Gap at charge neutrality of a Dirac cone in a hexagonal superlattice with plane group p31m

In the infinite plane, H = σ·p + U + mσz with p = −i∇ and

U = 0
m = 0.5 + 0.4 C₁ + 0.5 C₂ + 0.3 C₃
C₁ = cos(2x − y) + cos(x − 2y) + cos(x + y)
C₂ = sin(2x − y) − sin(x − 2y) − sin(x + y)
C₃ = cos 2x + cos 2y + cos(2x − 2y)

The coordinates are the phases of the reciprocal basis vectors b₁ and b₂, the second anticlockwise of the first, and energies are in units of ħ|b₁| times the cone's velocity. Reciprocal vectors G = (h, j) have integer entries, and |G|² = h² + hj + j². Number the bands in order as …, −1, 1, …, continuing from the bare cones. Bound Δ = min E₁(k) − max E₋₁(k).

Bounds, including those on ‖W‖ and |k| below, are rounded outwards (lower ones down, upper ones up). Percentages and bounds on Δ come from the printed numbers.

Subdivision bounds the two entries of W = U + mσz: −1.51 ≤ 0.5 + 0.4 C₁ + 0.5 C₂ + 0.3 C₃ ≤ 2.61 and −2.61 ≤ −0.5 − 0.4 C₁ − 0.5 C₂ − 0.3 C₃ ≤ 1.51. So ‖W‖ ≤ 2.61.

H has no lowest level, so a truncated matrix A gives no bound by itself. In the window |E| < 0.62, and for |k| ≤ 0.578, an omitted wave keeps a margin d = |G| − 0.578 − 2.61 − 0.62. If every d is positive, the omitted block of H − E has an inverse between ±1/d, even while W is being switched on. So by the Schur complement, with N states kept, bands −1 and 1 lie between levels N/2 and N/2 + 1 of A − R and the same levels of A + R, where R = Σ W|p⟩⟨p|W/d over the omitted states. A bound counts only if it falls inside the window. Where a coarse search puts the edges:

states | least d | E₋₁ at Γ, in A | certified | E₁ at Γ, in A | certified
14 | (√3 − 0.578) − 3.23 ≈ −2.08 | −0.5000 | no bound | 0.5000 | no bound
38 | (√7 − 0.578) − 3.23 ≈ −1.16 | −0.3500 | no bound | 0.3500 | no bound
86 | (√13 − 0.578) − 3.23 ≈ −0.20 | −0.3666 | no bound | 0.3666 | no bound
170 | (√25 − 0.578) − 3.23 ≈ 1.19 | −0.3696 | [−0.3709, −0.3684] | 0.3696 | [0.3684, 0.3709]
242 | (√36 − 0.578) − 3.23 ≈ 2.19 | −0.36944 | [−0.36949, −0.36938] | 0.36944 | [0.36938, 0.36949]

In A, E₋₁ is too low with 14 or 170 states and too high with 38 or 86 states, and E₁ is too low with 38 or 86 states and too high with 14 or 170 states. The lattice's symmetries, with the spin turned to match and time reversed for each reflection, leave 1/6 of the zone, a quadrilateral with corners Γ = (0, 0), M = (1/2, 0), M′ = (0, 1/2) and K = (1/3, 1/3).

k | bare cones | E₋₁ | E₁
Γ | 0, 0 | [−0.370, −0.369] | [0.369, 0.370]
M | −0.50, 0.50 | [−0.510, −0.509] | [0.509, 0.510]
K | −0.58, 0.58 | [−0.536, −0.534] | [0.534, 0.536]

A is affine in k. On a triangle, the top Ritz value of A + R in the centre's states up to band −1 is convex, and so greatest at a corner. Six triangles give E₋₁ ≤ −0.343:

corners | top Ritz value there
Γ, (0, 1/4), (1/6, 1/6) | −0.343, −0.408, −0.418
Γ, (1/4, 0), (1/6, 1/6) | −0.343, −0.409, −0.418
(0, 1/4), M′, (1/6, 1/6) | −0.410, −0.496, −0.418
(1/6, 1/6), M′, K | −0.416, −0.493, −0.521
(1/6, 1/6), M, K | −0.416, −0.493, −0.521
(1/4, 0), M, (1/6, 1/6) | −0.410, −0.497, −0.418

For E₁, add to A − R a large multiple of the projector on the centre's states up to band −1. By its rank, the least eigenvalue is still at most the level that bounds E₁. That is concave, and so least at a corner. Six triangles give E₁ ≥ 0.342:

corners | least eigenvalue there
Γ, (0, 1/4), (1/6, 1/6) | 0.342, 0.409, 0.417
Γ, (1/4, 0), (1/6, 1/6) | 0.342, 0.408, 0.417
(0, 1/4), M′, (1/6, 1/6) | 0.410, 0.497, 0.418
(1/6, 1/6), M′, K | 0.416, 0.493, 0.521
(1/6, 1/6), M, K | 0.416, 0.493, 0.521
(1/4, 0), M, (1/6, 1/6) | 0.410, 0.496, 0.418

Conversely, E₋₁ ≥ −0.36949 at Γ and E₁ ≤ 0.36949 there too, so Δ ≤ 0.73898. The slack is the distance to that, as a share of its size. Now bisect the worst cell repeatedly, each half keeping its parent's bound if that is better.

triangles | max E₋₁ ≤ | min E₁ ≥ | Δ ≥ | slack | time
6 + 6 | −0.343 | 0.342 | 0.685 | 7.3% | 1.4 s
24 + 24 | −0.36932 | 0.36932 | 0.73864 | 0.046% | 5.8 s

So 0.73864 ≤ Δ ≤ 0.73898. Discarding the cells whose bounds rule them out puts the maximum within 0.019 of Γ and the minimum within 0.019 of Γ, up to symmetry.